Weighted clusters for the spin-1/2 XY model on the pendant-spin tungsten carbide net, J = (1, 1), Δ = 0

Spins 1/2 sit on the infinite tungsten carbide net with one extra site hanging from every site. Its 3D cell has four sites (A1, A2, B1, B2), and A2(−1,0,0) is A2 shifted by (−1,0,0) cells. Each cell's eight bonds form two symmetry classes:
class 1, J₁ = 1: A1–A2, A1–A2(−1,0,0), A1–A2(0,1,0), A1–A2(0,0,1), A1–A2(−1,0,1), A1–A2(0,1,1) (making a connected net)
class 2, J₂ = 1: A1–B1, A2–B2 (to the pendant sites, making dimers)
H = Σ J (SˣᵢSˣⱼ + SʸᵢSʸⱼ + Δ SᶻᵢSᶻⱼ) counts each bond once, with Δ = 0 and ħ = 1. Bound the ground-state energy per site, e.

Bounds are rounded outwards (lower ones down, upper ones up). Unless stated otherwise, gaps and percentages come from the printed numbers.

Let t₁, t₂ be the means of ⟨SˣSˣ + SʸSʸ⟩ over each class and z₁, z₂ those of ⟨SᶻSᶻ⟩ over each class. Then e = 1.5 t₁ + 0.5 t₂. One bond splits by its total Sᶻ, with levels −0.5, 0.5, 0. Term by term, e ≥ −2 × 0.5 = −1.0000.

Any state bounds e from above. These repeat a unit along the given cell vectors, perhaps with commuting or disjoint gates on top, so that interval arithmetic can evaluate them on the infinite lattice.
optimized unit | repeated by | e ≤
four unentangled spins | (1,0,0) (0,1,0) (0,0,1) | −0.5 + 10⁻⁶
four spins with 8 commuting gates exp(−iθSᶻSᶻ), one a bond, in local axes | (1,0,0) (0,1,0) (0,0,1) | −0.5254
one 16-site cluster | (2,2,0) (1,0,1) (0,1,1) | −0.5181
one 16-site cluster joined by two 4-site gates | (1,0,1) (1,0,−1) (0,2,0) | −0.5234

For Anderson's cluster bound, spread one cell's total couplings, 6 for t₁, 2 for t₂, 0 for z₁ and 0 for z₂, over the matching terms in a cluster, to make an operator W. Averaged over its symmetry copies, ⟨W⟩ = 4e in the ground state, so e ≥ λ/4 for its lowest eigenvalue λ. The weights can be tuned, and other terms added with weights that cancel over equivalent places, since neither changes that average. These are six of 44 clusters tried with tuned weights, each the best trade-off of bound and simplicity in its size range, except V, picked as a weaker contrast:
I, a class-2 bond with three of its six neighbours: A1, B1, A2, A2(−1,0,0), A2(0,1,0)
II, A1 with six of its seven neighbours: A1, A2(−1,0,0), A2(0,1,0), A2(−1,0,1), A2(0,1,1), A2(0,0,1), B1
III, A1 with its seven neighbours and one further site: A1, A2, A2(−1,0,0), A2(0,1,0), A2(0,0,1), A2(−1,0,1), A2(0,1,1), B1, A1(0,0,−1)
IV, a class-1 bond with eight of its twelve neighbours and two further sites: A1, A2, A1(0,0,−1), A2(0,0,1), B1, B2, B1(0,0,−1), B2(0,0,1), A1(1,0,0), A1(0,−1,0), A2(−1,0,0), A2(0,1,0)
V, a class-1 hexagon with six of its 24 neighbours: A1, A2, A1(1,0,0), A2(1,1,0), A1(1,1,0), A2(0,1,0), B1, B2, B1(1,0,0), B2(0,1,0), B1(1,1,0), B2(1,1,0)
VI, a class-1 bond with eight of its twelve neighbours and four further sites: A1, A2, A1(0,0,−1), A2(0,0,1), B1, B2, B1(0,0,−1), B2(0,0,1), A1(1,0,0), A1(0,−1,0), A2(−1,0,0), A2(0,1,0), A1(0,0,1), A2(0,0,−1)

The table has certified lower bounds on e, with the number of free weights in brackets. The gap is from a row's best bound to the best trial state's energy, relative to that energy's magnitude, 0.5254.
cluster | sites | bonds by class | equal weights | tuned weights | added pair terms | added four-site terms | gap | seconds
I | 5 | 3+1 | −0.6124 | none free | none free | none free | 17% | <0.1
II | 7 | 5+1 | −0.5804 | −0.5804 (4) | −0.5804 (14) | −0.5804 (119) | 10% | 0.5
III | 9 | 9+1 | −0.5875 | −0.5699 (4) | −0.5650 (10) | −0.5650 (82) | 7.5% | 1
IV | 12 | 11+4 | −0.5776 | −0.5648 (8) | −0.5614 (22) | not run | 6.9% | 2
V | 12 | 6+6 | −0.5960 | none free | none free | none free | 13% | 0.6
VI | 14 | 13+4 | −0.5713 | −0.5606 (10) | −0.5541 (38) | not run | 5.5% | 12
On VI, tuned weights close 23% of the gap from −0.5713 and added pair terms 14%. The 9 sites of III beat the 12 of V by 0.031.

Number the sites of VI from 1 to 14. Each row's terms share its weight evenly.
for | terms | equal weight | mean in a ground state of that W | tuned weight
t₁ | 1–2 | 6/13 | −0.248 | 1.9
t₁ | 1–4, 2–3 | 12/13 | −0.237 | 2.9
t₁ | 1–11, 1–12, 2–9, 2–10 | 24/13 | −0.286 | 0.7
t₁ | 3–11, 3–12, 4–9, 4–10 | 24/13 | −0.283 | 0.3
t₁ | 3–14, 4–13 | 12/13 | −0.302 | 0.2
t₂ | 1–5, 2–6 | 1 | −0.314 | 1.3
t₂ | 3–7, 4–8 | 1 | −0.308 | 0.7
z₁ | 1–2 | 0 | −0.026 | −1
z₁ | 1–4, 2–3 | 0 | −0.024 | −1.6
z₁ | 1–11, 1–12, 2–9, 2–10 | 0 | −0.048 | 1.4
z₁ | 3–11, 3–12, 4–9, 4–10 | 0 | −0.045 | 0.8
z₁ | 3–14, 4–13 | 0 | −0.056 | 0.4
z₂ | 1–5, 2–6 | 0 | −0.068 | 0.1
z₂ | 3–7, 4–8 | 0 | −0.062 | −0.1
Equal weights let t₁ be −0.302 on 3–14 but −0.237 on the equivalent 1–4. Tuning gives these two terms the weights 0.10 and 1.5, and both means become −0.275 in a mixture of the tuned W's lowest states. For total Sᶻ = 0, 1, 2, 3, 4, W's lowest levels are −2.2430, −2.2361, −2.2105, −2.1475, −1.9871, and no other sector goes below the least of them. With these rounded weights, interval Cholesky factorization proves W ≥ −2.2430, so e ≥ −0.5608. The table's −0.5606 comes from a separate certificate, with the weights tuned to seven decimals.

That optimum still tells apart operators that the lattice makes equivalent. Added terms equalize the sets (a), (b) and (c) in turn, each the best of up to four tried, using nine of the 28 further free weights.
set | added terms | mean just before its turn | weight
(a) | SˣSˣ + SʸSʸ on 1–14, 2–13 | −0.229 | 0.1
(a) | SˣSˣ + SʸSʸ on 3–4 | −0.227 | 0.09
(a) | SˣSˣ + SʸSʸ on 9–14, 10–14, 11–13, 12–13 | −0.270 | −0.19
(b) | SˣSˣ + SʸSʸ on 1–6, 2–5 | 0.252 | −0.19
(b) | SˣSˣ + SʸSʸ on 1–8, 2–7 | 0.248 | −0.22
(b) | SˣSˣ + SʸSʸ on 3–6, 4–5 | 0.260 | 0.05
(b) | SˣSˣ + SʸSʸ on 5–11, 5–12, 6–9, 6–10 | 0.265 | 0.17
(b) | SˣSˣ + SʸSʸ on 7–11, 7–12, 8–9, 8–10 | 0.262 | 0.04
(b) | SˣSˣ + SʸSʸ on 7–14, 8–13 | 0.281 | 0.15
(c) | SˣSˣ + SʸSʸ on 1–7, 2–8 | −0.239 | 0.17
(c) | SˣSˣ + SʸSʸ on 3–5, 4–6 | −0.247 | −0.07
(c) | SˣSˣ + SʸSʸ on 5–13, 6–14 | −0.263 | −0.1
The 14 earlier weights are now 1.81, 2.56, 1.51, −0.51, 0.63, 1.05, 0.95, −0.81, −1.19, 0.7, 1.46, −0.16, 0.45, −0.45. With this rounding, W ≥ −2.2320, so e ≥ −0.5580, a gain of 0.0028. With unrounded weights, the three steps bring 47%, 39% and 14% of the gain. The table's −0.5541 comes from a separate certificate, with all 38 free weights tuned to seven decimals.

The best lower bound is the table's entry for VI with added pair terms, whose certificate isn't printed. So −0.5541 ≤ e ≤ −0.5254, which is 0.0254 to 0.0541 below the unentangled state's −0.5. Quantum Monte Carlo on 864 sites at temperature 1/40 gives an uncertified −0.5281 ± 0.0001, 91% of the way from the lower bound to the upper.
uncertified mean | optimum of cluster VI | best trial state | difference × coefficient in e
t₁ | −0.2707 | −0.2550 | 0.0236
t₂ | −0.2959 | −0.2858 | 0.0051
z₁ | −0.0319 | −0.0196 | 0.0000
z₂ | −0.0504 | −0.0406 | 0.0000
The last column adds up to 0.0287, which is cluster VI's gap.

Retuning cluster IV, without added terms, at other values of Δ gives these bounds, beside its uncertified means:
Δ | e ≥ | t₁ | t₂ | z₁ | z₂
−0.6 | −0.5213 | −0.28 | −0.28 | −0.03 | −0.03
−0.4 | −0.5343 | −0.28 | −0.29 | −0.03 | −0.04
−0.2 | −0.5487 | −0.28 | −0.29 | −0.04 | −0.04
0.2 | −0.5827 | −0.28 | −0.30 | −0.04 | −0.06
0.4 | −0.6031 | −0.27 | −0.30 | −0.05 | −0.07
0.8 | −0.6579 | −0.25 | −0.29 | −0.08 | −0.10
Used as a trial state at another Δ, the original ground state has energy e + (1.5 z₁ + 0.5 z₂)(Δ), which can't be below that row's bound. Since e ≤ −0.5254, Δ = 0.8 gives 1.5 z₁ + 0.5 z₂ ≥ (−0.6579 + 0.5254)/0.8 ≥ −0.166 and Δ = −0.6 gives 1.5 z₁ + 0.5 z₂ ≤ (−0.5213 + 0.5254)/(−0.6) ≤ −0.006.